Three lower bounds compared for a hindered plane rotor

(a) A plane rotor has H = −d²/dθ² + V with V = −cos 2θ + (1/20) cos 4θ, on 2π-periodic functions and in units of its rotational constant. E₀ is its lowest energy. Bound E₀ by a solvable potential, by a factorization and by Temple's inequality.
(b) As in (a), with V = −cos 2θ + (1/10) cos 4θ.

Bounds are rounded outwards (lower ones down, upper ones up), and energy variances are rounded up. Gaps, percentages and ratios of misses come from the rounded numbers as printed.

(a) The ground state has no node, so work among states even in θ. With c = cos θ ∈ [−1, 1], V = 2c⁴/5 − 12c²/5 + 21/20.

Without V, level n is n². Since
  V + 19/20 = 2c⁴/5 − 12c²/5 + 2 = (1 − c²)(2 − 2c²/5) ≥ 0
min–max gives E₀ ≥ −19/20.

For real W(θ), integrating ‖ψ′ + Wψ‖² by parts gives H = A†A + U, with A = d/dθ + W and U = V + W′ − W². As A†A ≥ 0, E₀ ≥ inf U, and a number lies under U if the difference can be written with no negative term. With W = (bc³ + ac) sin θ, U = b²c⁸ + (2ab − b²)c⁶ + (a² − 2ab + 4b + 2/5)c⁴ + (−a² + 2a − 3b − 12/5)c² + 21/20 − a, and inf U is largest near a = 1.11 and b = −0.296. For W = (28c/25 − 31c³/100) sin θ,
  W′ = −31c⁴/25 + 317c²/100 − 28/25 and W² = −961c⁸/10000 + 1581c⁶/2000 − 1218c⁴/625 + 784c²/625
  U = 961c⁸/10000 − 1581c⁶/2000 + 693c⁴/625 − 1211c²/2500 − 7/100
  U + 7/50 = (1 − c²)[(c² − 1/3)²(14753/24000 − 961c²/10000) + c⁴/64 + 73c²/12000 + 367/216000] ≥ 0
so E₀ ≥ −7/50 = −0.14.

Let E₁ be the next level in this sector. Without V, level n is n². Since
  V + 19/20 = 2c⁴/5 − 12c²/5 + 2 = (1 − c²)(2 − 2c²/5) ≥ 0
min–max gives E₁ ≥ 1 − 19/20 = 1/20 > 1/25. If E₁ ≥ ρ, then (H − E₀)(H − ρ) ≥ 0, so a state of mean energy η < ρ and variance σ² gives Temple's bounds η − σ²/(ρ − η) ≤ E₀ ≤ η.

For ψ = 1 + 2c²/3, Hψ = 4c⁶/15 − 6c⁴/5 + 29c²/30 − 17/60. Averaging over the normalized measure, ⟨cⁿ⁺²⟩/⟨cⁿ⟩ = (n + 1)/(n + 2) and odd moments vanish, so ⟨c²⟩ = 1/2, ⟨c⁴⟩ = 3/8, ⟨c⁶⟩ = 5/16, ⟨c⁸⟩ = 35/128, ⟨c¹⁰⟩ = 63/256 and ⟨c¹²⟩ = 231/1024. Then
  ‖ψ‖² = ⟨4c⁴/9 + 4c²/3 + 1⟩ = 1/6 + 2/3 + 1 = 11/6
  (ψ, Hψ) = ⟨8c⁸/45 − 8c⁶/15 − 5c⁴/9 + 7c²/9 − 17/60⟩ = 7/144 − 1/6 − 5/24 + 7/18 − 17/60 = −53/240
  ‖Hψ‖² = ⟨16c¹²/225 − 16c¹⁰/25 + 88c⁸/45 − 556c⁶/225 + 1453c⁴/900 − 493c²/900 + 289/3600⟩ = 77/4800 − 63/400 + 77/144 − 139/180 + 1453/2400 − 493/1800 + 289/3600 = 473/14400
so η = (−53/240)/(11/6) = −53/440 and σ² = (473/14400)/(11/6) − (53/440)² < 0.00341. Thus E₀ ≥ −53/440 − 0.00341/(1/25 + 53/440) > −0.14171.

So −0.14000 ≤ E₀ ≤ −0.12045, a gap of 2.4% of the zero-point energy (0.829). Numerically (uncertified) E₀ ≈ −0.120761. On the same scale the lower bounds −0.95000, −0.14000 and −0.14171 miss it by 100%, 2.3% and 2.5%, and the upper by 0.038%.

(b) With c = cos θ ∈ [−1, 1], V = 4c⁴/5 − 14c²/5 + 11/10.

Without V, level n is n². Since
  V + 9/10 = 4c⁴/5 − 14c²/5 + 2 = (1 − c²)(2 − 4c²/5) ≥ 0
min–max gives E₀ ≥ −9/10.

With W = (bc³ + ac) sin θ, U = b²c⁸ + (2ab − b²)c⁶ + (a² − 2ab + 4b + 4/5)c⁴ + (−a² + 2a − 3b − 14/5)c² + 11/10 − a, and inf U is largest near a = 1.14 and b = −0.380. For W = (28c/25 − 9c³/25) sin θ,
  W′ = −36c⁴/25 + 83c²/25 − 28/25 and W² = −81c⁸/625 + 117c⁶/125 − 1288c⁴/625 + 784c²/625
  U = 81c⁸/625 − 117c⁶/125 + 888c⁴/625 − 459c²/625 − 1/50
  U + 29/200 = (c² − 5/12)²[(1 − c²)(873/1250 − 81c²/625) + 99/10000] + (13/6400 − c²/2500) ≥ 0
so E₀ ≥ −29/200 = −0.145.

Without V, level n is n². Since
  V + 9/10 = 4c⁴/5 − 14c²/5 + 2 = (1 − c²)(2 − 4c²/5) ≥ 0
min–max gives E₁ ≥ 1 − 9/10 = 1/10.

For ψ = 1 + 5c²/8, Hψ = c⁶/2 − 19c⁴/20 + 31c²/80 − 3/20. Averaging over the normalized measure, ⟨cⁿ⁺²⟩/⟨cⁿ⟩ = (n + 1)/(n + 2) and odd moments vanish, so ⟨c²⟩ = 1/2, ⟨c⁴⟩ = 3/8, ⟨c⁶⟩ = 5/16, ⟨c⁸⟩ = 35/128, ⟨c¹⁰⟩ = 63/256 and ⟨c¹²⟩ = 231/1024. Then
  ‖ψ‖² = ⟨25c⁴/64 + 5c²/4 + 1⟩ = 75/512 + 5/8 + 1 = 907/512
  (ψ, Hψ) = ⟨5c⁸/16 − 3c⁶/32 − 453c⁴/640 + 47c²/160 − 3/20⟩ = 175/2048 − 15/512 − 1359/5120 + 47/320 − 3/20 = −435/2048
  ‖Hψ‖² = ⟨c¹²/4 − 19c¹⁰/20 + 129c⁸/100 − 709c⁶/800 + 557c⁴/1280 − 93c²/800 + 9/400⟩ = 231/4096 − 1197/5120 + 903/2560 − 709/2560 + 1671/10240 − 93/1600 + 9/400 = 2657/102400
so η = (−435/2048)/(907/512) = −435/3628 and σ² = (2657/102400)/(907/512) − (435/3628)² < 0.000271. Thus E₀ ≥ −435/3628 − 0.000271/(1/10 + 435/3628) > −0.12114.

So −0.12114 ≤ E₀ ≤ −0.11990, a gap of 0.16% of the zero-point energy (0.780). Numerically (uncertified) E₀ ≈ −0.119920. On the same scale the lower bounds −0.90000, −0.14500 and −0.12114 miss it by 100%, 3.2% and 0.16%, and the upper by 0.0026%. Here Temple's inequality comes 0.02508/0.00122 ≈ 21 times closer than the factorization.